18 spin-polarized electrons in a three-dimensional parabolic dot

N = 18 spin-polarized electrons have H = Σ½(pᵢ² + rᵢ²) + ΣV(rᵢⱼ) on ℝ³, in oscillator units, with V = 2/r for each of 153 pair distances r. This is Hooke's atom with ω = 1/4 in atomic units. E is the ground-state energy.

Bounds are rounded outwards (lower ones down, upper ones up). Gaps come from the printed numbers.

Filling shells gives 1 × 1.5 + 3 × 2.5 + 6 × 3.5 + 8 × 4.5 = 66 for V = 0, of which 64.5 is internal. Keeping fractions x of the internal kinetic energy and y of the trap leaves 64.5√(xy).

Tangent: convexity in r² gives 1/r ≥ 3/(2 × 3.7) − r²/(2 × 3.7³). Over 153 pairs that uses 18 × 2/3.7³ = 0.71072 of the trap, so E ≥ 1.5 + 64.5√0.28928 + 459/3.7, at least 160.24.

Pairs: give them 0.2 of the kinetic energy and 0.77 of the trap, as 0.4p²/18 + 0.77r²/36 + 2/r each. Its levels are certified to be at least 0.8743 in odd states. So E ≥ 1.5 + 64.5√(0.8 × 0.23) + 153 × 0.8743 ≥ 162.93. Giving them everything, as Hall and Post do, yields 158.75.

Onsager: centre a countercharge 18 on the centre of mass, ρ = 0, filling a ball of radius 3.65. Its potential is at least 27(1 − ρ²/39.9675)/3.65, and its self-energy is 194.4/3.65. Spreading each electron in a ball of radius 3.65/∛18 costs at most 0.9∛18/3.65. As field energy is positive, ΣV + 0.74033 × ½Σρᵢ² ≥ 2 × (79.890 − 11.632) up to rounding, so E ≥ 1.5 + 64.5√0.25967 + 136.516, at least 170.88.

From above, average the C(10, 8) determinants of least quanta at internal frequency Ω. By relative quanta q, with 1/r in units of √(Ω/2π):
q | pairs | ⟨1/r⟩ | product
1 | 218/3 | 4/3 | 96.889
3 | 185/3 | 1 | 61.667
5 | 56/3 | 5/6 | 15.556
The sum is 174.112, so the energy is 1.5 + 32.25(Ω + 1/Ω) + 138.921√Ω, and Ω = 0.5 gives E ≤ 180.36.

Relative to the shift 180.36 − 66, the gaps are 18% for the tangent, 15% for pairs and 8.3% for Onsager, so 170.88 ≤ E ≤ 180.36.

For other N:
N | free | tangent point | tangent bound | radius | Onsager | Ω | upper
9 | 26.5 | 3.1 | 52.06 | 3.1 | 53.39 | 0.59 | 57.19
17 | 61.5 | 3.65 | 146.18 | 3.6 | 155.39 | 0.51 | 164.26
19 | 70.5 | 3.75 | 174.77 | 3.7 | 186.94 | 0.49 | 197.01
36 | 164 | 4.5 | 495.94 | 4.45 | 547.14 | 0.41 | 569.34